5 bosons with linear and harmonic forces in 2D

In the 2D continuum (ħ = 1), 5 bosons have H = Σ pᵢ²/2 + Σ (rᵢⱼ + rᵢⱼ²/10), with 10 pairs. Bound the lowest energy E at zero total momentum.

Final and intermediate bounds are rounded outwards (lower ones down, upper ones up), with their coefficients rounded in the safe direction. Gaps come from the printed numbers.

1. Hall and Post's identity. At zero total momentum Σ pᵢ² = Σ (pᵢ − pⱼ)²/5, so H is 2/5 of a sum over pairs of h = −∇² + 5r/2 + r²/4.

2. A Coulomb envelope. Positive powers of r are convex in 1/r, so they lie above their tangents, and −∇² − g/r ≥ −g²/(2ℓ + 1)² at angular momentum ℓ.
Touching at r = 0.56, h ≥ −∇² + 3.0352 − 0.871808/r ≥ 3.0352 − 0.871808²/1 ≥ 2.2751.
So E ≥ 4·2.2751 ≥ 9.100.

3. Local energies. If φu > 0 and Q = r(h − ε)(φu)/φ ≥ 0, then h ≥ ε at that angular momentum, by Barta's inequality. The polynomial u is the series solution of Q = 0, cut off and rounded down.
ε = 3.15, φ = exp(−1.2r − 0.2r²): Q = −ru″ − (1 − 2.4r − 0.8r²)u′ + (1.2 − 3.79r + 1.54r² + 0.09r³)u.
Then u = 1 + 1.2r gives Q ≥ 0.53r − 2.05r² + 1.93r³ + 0.108r⁴ ≥ r(r − 0.5094)²(2.0400 + 0.108r), term by term.
ε = 3.35, φ = exp(−1.8r − 0.2r²): Q = −ru″ − (1 − 3.6r − 0.8r²)u′ + (1.8 − 5.79r + 1.06r² + 0.09r³)u.
Then u = 1 + 1.8r + 0.98r² gives Q ≥ 0.01r + 0.898r² − 2.11r³ + 1.20r⁴ + 0.0882r⁵ ≥ r²(r − 0.81)²(1.34 + 0.0882r), term by term.
ε = 3.394, φ = exp(−2.2r − 0.2r²): Q = −ru″ − (1 − 4.4r − 0.8r²)u′ + (2.2 − 7.434r + 0.74r² + 0.09r³)u.
Then u = 1 + 2.2r + 1.77r² + 0.623r³ gives Q ≥ 0.006r + 0.0082r² + 0.9860r³ − 1.629r⁴ + 0.6203r⁵ + 0.05607r⁶ ≥ r³(r − 1.14)²(0.7481 + 0.05607r), term by term.
ε = 3.406, φ = exp(−2.5r − 0.2r²): Q = −ru″ − (1 − 5r − 0.8r²)u′ + (2.5 − 8.856r + 0.5r² + 0.09r³)u.
Then u = 1 + 2.5r + 2.473r² + 1.252r³ + 0.3316r⁴ gives Q ≥ 0.002r + 0.0045r² + 0.000312r³ + 0.83958r⁴ − 1.0270r⁵ + 0.27848r⁶ + 0.029844r⁷ ≥ r⁴(r − 1.5)²(0.368 + 0.029844r), term by term.
The first polynomial gives E ≥ 4·3.15 = 12.6, and the last E ≥ 4·3.406 = 13.624.

4. A trial state. With all 5 in exp(−r²/2), the relative motion has the oscillator energy 4, half of it kinetic, and Σ⟨rᵢⱼ⟩ = 10·√(π/2) ≤ 12.534 and Σ⟨rᵢⱼ²⟩ = 10·2 = 20.

5. The upper bound. Stretching that state by t gives ⟨H⟩ ≤ 2/t² + 12.534t + 2t². At t = 0.64, E ≤ 13.724.

Result: 13.624 ≤ E ≤ 13.724. Relative to the trial state's kinetic energy, 2/0.64² ≈ 4.88, the gaps are 94.8% (Coulomb envelope), 23.0% (first polynomial) and 2.0% (last polynomial). The pair's numerical solution, which guided each ε, would give 13.687 (uncertified).

Second case. 5 bosons have H = Σ pᵢ²/2 + Σ (rᵢⱼ + rᵢⱼ²), with 10 pairs.

1. Hall and Post's identity. At zero total momentum Σ pᵢ² = Σ (pᵢ − pⱼ)²/5, so H is 2/5 of a sum over pairs of h = −∇² + 5r/2 + 5r²/2.

2. A Coulomb envelope.
Touching at r = 0.47, h ≥ −∇² + 4.00675 − 1.071365/r ≥ 4.00675 − 1.071365²/1 ≥ 2.858.
So E ≥ 4·2.858 ≥ 11.43.

3. Local energies.
ε = 4.62, φ = exp(−1.1r − 0.63r²): Q = −ru″ − (1 − 2.2r − 2.52r²)u′ + (1.1 − 3.31r − 0.272r² + 0.9124r³)u.
Then u = 1 + 1.1r gives Q ≥ 0.32r − 1.15r² + 0.613r³ + r⁴ ≥ r(r − 0.45)²(1.51 + r), term by term.
ε = 4.76, φ = exp(−1.6r − 0.63r²): Q = −ru″ − (1 − 3.2r − 2.52r²)u′ + (1.6 − 4.8r − 1.532r² + 0.9124r³)u.
Then u = 1 + 1.6r + 0.72r² gives Q ≥ 0.58r² − 1.37r³ + 0.356r⁴ + 0.656r⁵ ≥ r²(r − 0.68)²(1.24 + 0.656r), term by term.
ε = 4.794, φ = exp(−2r − 0.63r²): Q = −ru″ − (1 − 4r − 2.52r²)u′ + (2 − 6.274r − 2.54r² + 0.9124r³)u.
Then u = 1 + 2r + 1.431r² + 0.4735r³ gives Q ≥ 0.002r + 0.0005r² + 0.69554r³ − 1.2011r⁴ + 0.10295r⁵ + 0.43202r⁶ ≥ r³(r − 0.89)²(0.871 + 0.43202r), term by term.
The first polynomial gives E ≥ 4·4.62 = 18.48, and the last E ≥ 4·4.794 ≥ 19.17.

4. A trial state. As in the last case.

5. The upper bound. Stretching that state by t gives ⟨H⟩ ≤ 2/t² + 12.534t + 20t². At t = 0.5, E ≤ 19.27.

Result: 19.17 ≤ E ≤ 19.27. Relative to the trial state's kinetic energy, 2/0.5² = 8.00, the gaps are 98.0% (Coulomb envelope), 9.9% (first polynomial) and 1.25% (last polynomial). The pair's numerical solution would give 19.25 (uncertified).